C–H stretches of N-methylhydroxylamine with 2 quanta

In N-methylhydroxylamine (SMILES CNO), with the dihedral C–N–O–H near 120°, take 3 C–H bonds that share their C atom, namely those of the CH₃ group, and no other motion. With Δrᵢ a bond's extension and Morse parameters a = (1.94, 1.93, 1.98) Å⁻¹, let xᵢ = aᵢΔrᵢ ∈ ℝ, pᵢ = −i∂/∂xᵢ and yᵢ = 1 − exp(−xᵢ). Masses, angles and B3LYP/def2-SVP force constants, rounded, give in cm⁻¹

H = 68.2p₁² + 67.5p₂² + 71.1p₃² − 3.27p₁p₂ − 3.35p₁p₃ − 3.48p₂p₃ + 35300y₁² + 35600y₂² + 32100y₃² + 260y₁y₂ + 570y₁y₃ + 350y₂y₃.

With eigenvalues E₀ ≤ E₁ ≤ … counted by multiplicity, enclose the cluster E₄ to E₉, in which the bonds share 2 quanta. All claims are about this model, not about experiment.

Bounds, including derived ones and the highest Ritz value, are rounded outwards (lower ones down, upper ones up), and the fraction paid for each cross term is rounded up. Percentages come from the printed numbers.

Uncoupled, the Morse levels are 3103.198(v + ½) − 68.2(v + ½)² for bond 1, 3100.323(v + ½) − 67.5(v + ½)² for bond 2 and 3021.463(v + ½) − 71.1(v + ½)² for bond 3. In products of those states the cluster's diagonal energies are 10360.3 for |200⟩; 10495.5 for |110⟩; 10410.4 for |101⟩; 10358.3 for |020⟩; 10408.2 for |011⟩; 10179.6 for |002⟩. Moving one quantum gives elements such as ⟨200|H|110⟩ = −40.4, ⟨200|H|101⟩ = −30.3, ⟨110|H|101⟩ = −28.4, ⟨110|H|011⟩ = −22.2 and ⟨101|H|011⟩ = −29.6; for harmonic bonds 1 and 2 with a single quantum it would be −1.635·22.86 + 130/22.86 = −31.7, where 22.86 is the geometric mean of √(35300/68.2) and √(35600/67.5). The eigenvalues of this block are the usual local-mode estimate, and are not bounds.

To count levels, pay for each cross term out of its two squares (2|ab| ≤ a² + b²). That leaves (0.95, 0.949, 0.949) of the pᵢ² terms and (0.987, 0.99, 0.985) of the yᵢ² terms, so H is at least a sum of Morse oscillators with levels 3004.899(v + ½) − 64.79(v + ½)² for bond 1, 3005.091(v + ½) − 64.0575(v + ½)² for bond 2 and 2921.249(v + ½) − 67.4739(v + ½)² for bond 3. It gives E₄ ≥ 9854.1, which is 310 too low. But it has just 10 states with at most 2 quanta, and the lowest of the others, |003⟩, proves E₁₀ ≥ 12370.5.

That is 1850 above the highest Ritz value in those 10 products, 10520.56, so Temple's inequality, with that Ritz vector's variance, gives E₉ ≥ 10514.42. For the other levels it would divide by spacings inside the cluster. Lehmann's method needs only the outer gap: if (H − λ)(H − 12370.5) is negative on a j-dimensional space, then E_(10−j) > λ. The table gives the distance between Lehmann's and Ritz's bounds before rounding, for three levels and for the widest in the cluster, which is also given relative to the cluster's spread of 354.

quanta in the basis | functions | E₀ | E₄ | E₉ | widest | widest/spread | time
≤ 2 | 10 | 0.073 | 7.5 | 6.1 | 10 | 2.8% | 40 ms
≤ 4 | 35 | 0.00067 | 1.1 | 0.75 | 1.4 | 0.40% | 60 ms
≤ 6 | 84 | 1.3×10⁻⁵ | 0.018 | 0.013 | 0.018 | 0.0051% | 100 ms
≤ 8 | 165 | 6.9×10⁻⁷ | 0.00066 | 0.00036 | 0.00066 | 0.00019% | 400 ms

The best enclosures are 4560.35021 ≤ E₀ ≤ 4560.35022 and the following. The last column is the Ritz state's weight on products with all quanta in one bond, uncertified.

level | enclosure | block's eigenvalue | which is | weight
E₄ | [10164.5012, 10164.5020] | 10167.31 | too high | 0.94
E₅ | [10309.9163, 10309.9169] | 10313.19 | too high | 0.66
E₆ | [10345.0476, 10345.0483] | 10347.70 | too high | 0.87
E₇ | [10409.5059, 10409.5065] | 10411.57 | too high | 0.31
E₈ | [10450.3140, 10450.3145] | 10452.05 | too high | 0.13
E₉ | [10518.5860, 10518.5865] | 10520.43 | too high | 0.09

The same calculation encloses the lower clusters. The lowest 3 levels of a cluster span [134.69, 134.70] with 1 quantum and [180.54, 180.55] with 2. So for these C–H bonds the span provably grows from 1 to 2 quanta.

Gaps and ratios use the printed bounds unless stated. Intermediate decimals and uncertified values are each rounded from full precision.